A particle in a polyomino of 16 squares with one partition

· A B C ·
D E F G ·
H I J K L
M N O P ·

A to P are unit squares. A wall of zero thickness stands between M and N. Bound the lowest eigenvalue λ of the continuum −∇² in the lettered region, with ψ = 0 on its walls. Where is the coarse lower bound's slack?

Bounds are rounded outwards (lower ones down, upper ones up). Gaps come from the printed bounds.

Enlarging the region lowers λ, so the enclosing 5×4 box gives λ ≥ π²(1/25 + 1/16) ≥ 1.011. Rounding it into a disc of the same area 16 also lowers it (Faber–Krahn), so λ ≥ 2.4048²π/16 ≥ 1.135. Along a wall-to-wall chord of length ℓ, the kinetic energy is at least π²/ℓ² per unit probability. Summed over the axis-parallel chords through a point, 1/ℓ² is 1/25 + 1/16 = 41/400 in I, J and K; 1/16 + 1/16 = 1/8 in E, F and G; 1/25 + 1/9 = 34/225 in H; 1/16 + 1/9 = 25/144 in A, B, C, D, N, O and P; 1/25 + 1 = 26/25 in L; 1/9 + 1 = 10/9 in M. So λ ≥ 41π²/400 ≥ 1.011.

The inscribed 3×4 rectangle ABCEFGIJKNOP gives λ ≤ 25π²/144 ≤ 1.714. A better trial state mixes the normalized ground states of two rectangles, each extended by zero: u₁ on ABCEFGIJKNOP (3×4, level 1.714) and u₂ on DEFGHIJK (4×2, level 3.085). Where they overlap, (∫uᵢuⱼ, ∫∇uᵢ·∇uⱼ) is (0.756, 0.934) for u₁u₂. These are rounded to the safe side, and ψ = 5u₁ + u₂ has ∫ψ² ≥ 33.56 and ∫|∇ψ|² ≤ 55.275, so λ ≤ 1.648.

Hersch's method gives each shared edge its own number p, and adds p∫ψ² over that edge to the energy on one side and −p∫ψ² on the other, which changes nothing in total. Each square then separates into intervals with these Robin coefficients at their ends (∞ at walls), and λ is at least the lowest square's level. The table gives each interval's two coefficients and its ground state, with rounded constants and coordinates measured within the square, and adds up the exact levels, each rounded down.

square | x ends: ground state | y ends: ground state | level ≥
A | (∞, −0.23): sin(1.41x) | (−1.2, ∞): sinh(0.790(1−y)) | 1.985 − 0.625 = 1.360
B | (0.23, 0.71): cos(0.910x − 0.25) | (−0.81, ∞): sin(0.741(1−y)) | 0.828 + 0.548 = 1.376
C | (−0.71, ∞): sin(0.906(1−x)) | (−0.81, ∞): sin(0.741(1−y)) | 0.821 + 0.548 = 1.369
D | (∞, −1.31): sinh(0.995x) | (−0.05, ∞): sin(1.54(1−y)) | −0.990 + 2.366 = 1.376
E | (1.31, −0.22): sin(0.763x + 0.53) | (−0.05, 1.2): cos(0.881y + 0.057) | 0.581 + 0.775 = 1.356
F | (0.22, 0.62): cos(0.868x − 0.25) | (−0.02, 0.81): cos(0.779y + 0.026) | 0.753 + 0.607 = 1.360
G | (−0.62, ∞): sin(1.03(1−x)) | (−0.25, 0.81): cos(0.548y + 0.43) | 1.057 + 0.300 = 1.357
H | (∞, −1.04): sinh(0.348x) | (2.93, 0.05): sin(1.22y + 0.39) | −0.121 + 1.483 = 1.362
I | (1.04, −0.22): sin(0.679x + 0.58) | (1.2, 0.05): cos(0.952y − 0.90) | 0.461 + 0.907 = 1.368
J | (0.22, 0.59): cos(0.855x − 0.25) | (0.76, 0.02): cos(0.791y − 0.77) | 0.731 + 0.625 = 1.356
K | (−0.59, 2.93): sin(0.583(1−x) + 0.20) | (0.98, 0.25): cos(1.01y − 0.77) | 0.339 + 1.023 = 1.362
L | (−2.93, ∞): sinh(2.91(1−x)) | (∞, ∞): sin(πy) | −8.485 + 9.869 = 1.384
M | (∞, ∞): sin(πx) | (∞, −2.93): sinh(2.91y) | 9.869 − 8.485 = 1.384
N | (∞, −0.22): sin(1.42x) | (∞, −1.2): sinh(0.790y) | 2.007 − 0.625 = 1.382
O | (0.22, 0.52): cos(0.824x − 0.26) | (∞, −0.76): sin(0.828y) | 0.678 + 0.686 = 1.364
P | (−0.52, ∞): sin(1.14(1−x)) | (∞, −0.98): sin(0.244y) | 1.309 + 0.059 = 1.368

Hence λ ≥ 1.356, set by E and J. Subdividing tightens this. Each row below uses the optimal p on its grid for the lower bound, and Rayleigh–Ritz with piecewise biquadratic functions for the upper one. Graded parts grow as 1:3:5:… from both ends.

parts per side | numbers p | functions | lower | upper | gap/upper | time
1 | 22 | 45 | 1.362 | 1.451 | 6.1% | 10 ms
2 equal | 108 | 217 | 1.386 | 1.439 | 3.7% | 30 ms
4 equal | 472 | 945 | 1.406 | 1.434 | 2.0% | 60 ms
8 equal | 1968 | 3937 | 1.417 | 1.432 | 1.0% | 0.2 s
8 graded | 1968 | 3937 | 1.4234 | 1.4296 | 0.43% | 0.3 s
16 graded | 8032 | 16065 | 1.4272 | 1.4292 | 0.14% | 1.1 s

The certificate's 1.356 closes 75% of the gap between Faber–Krahn's 1.135 and the upper bound 1.4292.

With undivided squares, the best p makes all 16 levels equal, and their Lagrange multipliers act as probabilities. On the best trial state the 16 inequalities have a total slack of 1.4292 − 1.362 ≈ 0.067. The shares, uncertified, are:

square | multiplier | trial probability | slack
J | 20.3% | 21.5% | 0.5%
F | 19.6% | 20.7% | 0.4%
I | 14.2% | 13.4% | 26.1%
E | 13.5% | 12.9% | 25.3%
K | 7.2% | 7.1% | 18.5%
G | 5.5% | 5.9% | 2.1%
O | 4.7% | 4.6% | 0.5%
B | 4.2% | 4.3% | 0.4%
N | 2.1% | 2.0% | 5.9%
A | 2.0% | 1.9% | 3.7%
H | 2.2% | 1.6% | 6.8%
P | 1.5% | 1.5% | 1.2%
D | 1.6% | 1.3% | 3.7%
C | 1.1% | 1.2% | <0.1%
L | 0.2% | 0.1% | 1.8%
M | 0.1% | <0.1% | 3.1%